The Neumann gap of a polyomino of 23 squares

· · · A B · ·
· · · C · · ·
D E F G · H ·
I J K L M N O
· P Q R S T ·
· U · V W · ·

With ∂ψ/∂n = 0 on the boundary of these 23 unit squares, the continuum −∇² has λ₁ = 0. Bound λ₂. Where is its eigenfunction steepest?

Bounds are rounded outwards (lower ones down, upper ones up). Widths come from the printed bounds.

Let m be the mean of ψ on a square. Over adjacent pairs, Σ(m − m′)² ≤ ∫|∇ψ|², and the variance within the squares is at most ∫|∇ψ|²/π². Adding the variances between and within them gives 1/λ₂ ≤ 1/a + 1/π², where a is the gap of the squares' graph Laplacian.

Dropping DI, EJ, FK, PQ, QR, RS, ST and VW leaves a tree. Join every pair of squares by its path. By Cauchy–Schwarz, 23/a is at most the largest total length of the paths through one link.

link | smaller side | sizes | each side's summed distances to it | total length
GL | ABCDEFG | 7, 16 | 12, 35 | 7×16 + 16×12 + 7×35 = 549
LM | HMNOSTW | 7, 16 | 10, 37 | 7×16 + 16×10 + 7×37 = 531
KL | IJKPQU | 6, 17 | 9, 39 | 6×17 + 17×9 + 6×39 = 489
JK | IJPU | 4, 19 | 4, 57 | 4×19 + 19×4 + 4×57 = 380
MN | HNOT | 4, 19 | 3, 56 | 4×19 + 19×3 + 4×56 = 357
CG | ABC | 3, 20 | 3, 57 | 3×20 + 20×3 + 3×57 = 291
FG | DEF | 3, 20 | 3, 57 | 3×20 + 20×3 + 3×57 = 291
AC | AB | 2, 21 | 1, 77 | 2×21 + 21×1 + 2×77 = 217
EF | DE | 2, 21 | 1, 77 | 2×21 + 21×1 + 2×77 = 217
JP | PU | 2, 21 | 1, 77 | 2×21 + 21×1 + 2×77 = 217
MS | SW | 2, 21 | 1, 60 | 2×21 + 21×1 + 2×60 = 183
LR | RV | 2, 21 | 1, 51 | 2×21 + 21×1 + 2×51 = 165
AB | B | 1, 22 | 0, 98 | 22 + 98 = 120
DE | D | 1, 22 | 0, 98 | 22 + 98 = 120
PU | U | 1, 22 | 0, 98 | 22 + 98 = 120
SW | W | 1, 22 | 0, 81 | 22 + 81 = 103
IJ | I | 1, 22 | 0, 79 | 22 + 79 = 101
HN | H | 1, 22 | 0, 77 | 22 + 77 = 99
NO | O | 1, 22 | 0, 77 | 22 + 77 = 99
NT | T | 1, 22 | 0, 77 | 22 + 77 = 99
RV | V | 1, 22 | 0, 72 | 22 + 72 = 94
KQ | Q | 1, 22 | 0, 64 | 22 + 64 = 86

So a ≥ 23/549 and λ₂ ≥ 0.0417. The full Laplacian has the diagonal (2, 1, 2, 2, 3, 3, 3, 1, 2, 4, 4, 4, 3, 4, 1, 3, 3, 4, 4, 2, 1, 2, 2). With 0.145 taken off it, the pivots are 1.86, 0.316, 0.396, 1.86, 2.32, 2.42, −0.083, 0.855, 1.28, 2.84, 5.38, 9.04, 2.74, 2.32, 0.424, 2.36, 2.12, 3.38, 3.06, 0.411, 0.326, 1.48, 0.025. Only G's is negative, so a > 0.145 and λ₂ ≥ 0.142. From above, try a bilinear ψ with these corner values:

  ·   ·   ·  21  22  22   ·   ·
  ·   ·   ·  18  19  23   ·   ·
  4   4   4   8  10 −13 −13   ·
  4   4   3   3  −1 −11 −13 −14
  4   3   1  −1  −5  −9 −12 −14
  ·   1   1  −4  −7  −9 −11   ·
  ·   1   1  −7  −7  −8   ·   ·

Summed from A to W, ∫|∇ψ|² = (60 + 46 + 556 + 0 + 4 + 94 + 426 + 16 + 4 + 28 + 64 + 192 + 336 + 52 + 16 + 16 + 96 + 112 + 64 + 40 + 0 + 36 + 16)/6 = 379, ∫ψ² = (14430 + 16660 + 7084 + 576 + 508 + 772 + 1104 + 5632 + 508 + 286 + 112 + 132 + 1680 + 4582 + 6328 + 88 + 66 + 706 + 2056 + 3802 + 36 + 1422 + 2170)/36 = 1965 and ∫ψ = 7/4. Without its mean, ψ gives λ₂ ≤ 0.193. On triangles of diameter h, Crouzeix–Raviart elements with Liu's correction, and conforming linear ones, give these lower and upper bounds:

h | edges | lower | upper | width/upper | time
1 | 154 | 0.155 | 0.195 | 21% | 10 ms
1/2 | 584 | 0.166 | 0.182 | 8.8% | 20 ms
1/4 | 2272 | 0.1707 | 0.1769 | 3.5% | 50 ms
1/8 | 8960 | 0.1725 | 0.1750 | 1.4% | 0.4 s (also bounding λ₃ to λ₆)

As the last mesh also gives λ₃ ≥ 0.228, the level is simple. An accurate trial state spends these percentages of its kinetic energy in each square, uncertified:

 ·  ·  ·  5  2  ·  ·
 ·  ·  · 24  ·  ·  ·
<1 <1  4 21  ·  1  ·
<1  1  3 11 11  3  1
 ·  1  3  4  3  1  ·
 · <1  ·  1 <1  ·  ·

C, G and M take 56% of it, on 13% of the area.